Certified correlations of the spin-(3/2, ½, ½) Heisenberg double sawtooth chain

Each cell n ∈ ℤ has spins aₙ, bₙ and cₙ of lengths 3/2, ½ and ½ (ħ = 1), and

H = Σₙ [−aₙ·bₙ − aₙ·cₙ − bₙ·aₙ₊₁ − cₙ·aₙ₊₁ + 0.5 aₙ·aₙ₊₁].

Bound the mean of O = aₙ·aₙ₊₁, averaged over n, in every ground state, and then other correlations.

Bounds, including those on probabilities, are rounded outwards (lower ones down, upper ones up). Widths and probabilities come from the printed bounds.

The spectrum of O runs from −3.75 to 2.25. A matrix-product state of bond dimension χ = 48 has energy at most U = −2.2857 per cell. A ground state of H is a trial state for H + tΣₙO, so if that operator's energy is at least L(t), then t⟨O⟩ ≥ L(t) − U.

For t = 0.5, that operator is the sum of the translates of

K = −a₁·b₁ − a₁·c₁ − b₁·a₂ − c₁·a₂ + a₁·a₂.

For total spin 0, with a₁ + b₁ of length 1 or 2, the matrix is [[−15/8, 3√15/8], [3√15/8, −21/8]]. The lowest sectors of K begin at −3.75 for total spin 0, −3.75 for 1 and −3.75 for 2. So ⟨O⟩ ≥ (−3.75 + 2.2857)/0.5 ≥ −2.929.

For t = −0.25, take

K = −a₁·b₁ − a₁·c₁ − b₁·a₂ − c₁·a₂ + 0.25 a₁·a₂.

The lowest sectors of K begin at −1.6875 for total spin 2, −2.1875 for 3 and −2.4375 for 4. So ⟨O⟩ ≤ (−2.4375 + 2.2857)/(−0.25) ≤ 0.608.

Averaged over translations, any state's density matrix on the consecutive sites a₁, b₁, c₁, a₂, b₂, c₂, a₃, b₃, c₃ (written a₁…c₃) has equal marginals on its first and last six spins. Minimizing the energy over all such matrices, at round values of t picked with hindsight from the optimization below, gives:

t | L(t) | ⟨O⟩
−0.1 | −2.2434 | ≤ −0.423
−0.05 | −2.2636 | ≤ −0.442
−0.02 | −2.30289 | ≤ 0.860
0.05 | −2.4058 | ≥ −2.402
0.1 | −2.4876 | ≥ −2.019
0.2 | −2.6944 | ≥ −2.044

With t optimized for each side, and shown rounded, the interval closes as follows. Each row rests on separate certificates, which are not printed. Widths are fractions of the operator's spectral range.

best cluster tried of each length, by L(0) | L(0) | best t (lower, upper) | ⟨O⟩ | width | time
a₁…a₂ | −2.37501 | 0.50, −0.16667 | −2.929 to −0.214 | 45% | 0.07 s
a₁…b₂ | −2.37501 | 0.50, −0.16667 | −2.929 to −0.214 | 45% | 0.1 s
a₁…c₂ | −2.37501 | 0.50, −0.16667 | −2.929 to −0.214 | 45% | 0.1 s
a₁…a₃ | −2.347 | 0.225, −0.08203 | −2.212 to −0.508 | 28% | 0.3 s
a₁…b₃ | −2.337 | 0.2058, −0.0725 | −2.144 to −0.555 | 26% | 0.8 s
a₁…c₃ | −2.332 | 0.1294, −0.0685 | −1.984 to −0.578 | 23% | 3 s

Without any U, a₁…c₃ allows −3.001 to 2.25; with U = −2.12499 (χ = 1), −2.629 to 0.751; with U = −2.238 (χ = 2), −2.282 to 0.054; with U = −2.274 (χ = 4), −2.070 to −0.410.

The same method bounds other means. The last two columns, from the density matrix that gives L(0) and from the trial state, are uncertified.

operator | spectral range | proved on a₁…c₃ | width | at L(0) | trial state
aₙ·bₙ | 2 | 0.189 to 0.573 | 19% | 0.403 | 0.430
aₙ·aₙ₊₁ | 6 | −1.984 to −0.578 | 23% | −1.438 | −1.132
bₙ·cₙ | 1 | 0.190 to 0.25 | 6.0% | 0.250 | 0.250
cₙ·bₙ₊₁ | 1 | −0.257 to 0.25 | 51% | 0.175 | 0.212
aₙ·bₙ₊₁ | 2 | −1.081 to 0.555 | 82% | 0.116 | 0.239
cₙ·bₙ₊₂ | 1 | −0.435 to 0.25 | 69% | 0.115 | 0.202
aₙ·aₙ₊₂ | 6 | −2.523 to 2.25 | 80% | 1.365 | 1.526
aₙ·bₙ₊₂ | 2 | −0.839 to 0.669 | 75% | 0.239 | 0.381

These averages over n have consequences. The spins aₙ and bₙ add up to 1 with mean probability 8.8 to 28.1%. The signs of ⟨cₙ·bₙ₊₁⟩, ⟨aₙ·bₙ₊₁⟩, ⟨cₙ·bₙ₊₂⟩, ⟨aₙ·aₙ₊₂⟩ and ⟨aₙ·bₙ₊₂⟩ stay open.